A particle in a pentomino

A · ·
B C D
E · ·

A to E are unit squares. Bound the lowest eigenvalue λ of the continuum −∇² in the lettered region, with ψ = 0 on its walls. Then bound the probabilities of some well-occupied squares.

Bounds, including those on probabilities, are rounded outwards (lower ones down, upper ones up). Gaps and the probabilities' ranges come from the printed bounds.

Enlarging the region lowers λ, so the enclosing 3×3 box gives λ ≥ π²(1/9 + 1/9) ≥ 2.193. Rounding it into a disc of the same area 5 also lowers it (Faber–Krahn), so λ ≥ 2.4048²π/5 ≥ 3.633. Along a wall-to-wall chord of length ℓ, the kinetic energy is at least π²/ℓ² per unit probability. Summed over the axis-parallel chords through a point, 1/ℓ² is 1/9 + 1/9 = 2/9 in B; 1/9 + 1 = 10/9 in A, C, D and E. So λ ≥ 2π²/9 ≥ 2.193.

The inscribed 1×3 rectangle ABE gives λ ≤ 10π²/9 ≤ 10.97. A better trial state mixes the normalized ground states of two rectangles, each extended by zero: u₁ on ABE (1×3, level 10.97) and u₂ on BCD (3×1, level 10.97). Where they overlap, (∫uᵢuⱼ, ∫∇uᵢ·∇uⱼ) is (0.256, 0.563) for u₁u₂. These are rounded to the safe side, and ψ = u₁ + u₂ has ∫ψ² ≥ 2.512 and ∫|∇ψ|² ≤ 23.066, so λ ≤ 9.183.

Hersch's method gives each shared edge its own number p, and adds p∫ψ² over that edge to the energy on one side and −p∫ψ² on the other, which changes nothing in total. Each square then separates into intervals with these Robin coefficients at their ends (∞ at walls), and λ is at least the lowest square's level. The table gives each interval's two coefficients and its ground state, with rounded constants and coordinates measured within the square, and adds up the exact levels, each rounded down.

square | x ends: ground state | y ends: ground state | level ≥
A | (∞, ∞): sin(πx) | (−1.7, ∞): sinh(1.55(1−y)) | 9.86 − 2.42 = 7.44
B | (∞, 1.5): sin(2.17x) | (1.7, 1.7): cos(1.62y − 0.81) | 4.72 + 2.62 = 7.34
C | (−1.5, 1.7): sinh(1.49(1−x) + 1.4) | (∞, ∞): sin(πy) | −2.23 + 9.86 = 7.63
D | (−1.7, ∞): sinh(1.55(1−x)) | (∞, ∞): sin(πy) | −2.42 + 9.86 = 7.44
E | (∞, ∞): sin(πx) | (∞, −1.7): sinh(1.55y) | 9.86 − 2.42 = 7.44

Hence λ ≥ 7.34, set by B. Subdividing tightens this. Each row below uses the optimal p on its grid for the lower bound, and Rayleigh–Ritz with piecewise biquadratic functions for the upper one. Graded parts grow as 1:3:5:… from both ends.

parts per side | numbers p | functions | lower | upper | gap/upper | time
1 | 4 | 9 | 7.43 | 8.32 | 11% | 6 ms
2 equal | 28 | 57 | 7.53 | 8.19 | 8.1% | 10 ms
4 equal | 136 | 273 | 7.78 | 8.11 | 4.1% | 20 ms
8 equal | 592 | 1185 | 7.93 | 8.08 | 1.9% | 60 ms
8 graded | 592 | 1185 | 8.000 | 8.067 | 0.83% | 60 ms
16 graded | 2464 | 4929 | 8.044 | 8.064 | 0.25% | 0.2 s

The certificate's 7.34 closes 84% of the gap between Faber–Krahn's 3.633 and the upper bound 8.064.

Add a potential ±v where the ground state has probability P. As a trial state it gives λ(±v) ≤ λ ± vP, so with λ ≤ 8.064, Hersch's lower bounds on λ(+v) and λ(−v) confine P.

place | v | λ(+v) ≥ | λ(−v) ≥ | proved range of P | best trial state
B | 1 | 8.646 | 7.379 | 58.2% to 68.5% | 63.5%
C | 1 | 8.200 | 7.825 | 13.6% to 23.9% | 18.5%
A | 2 | 8.174 | 7.819 | 5.5% to 12.3% | 8.5%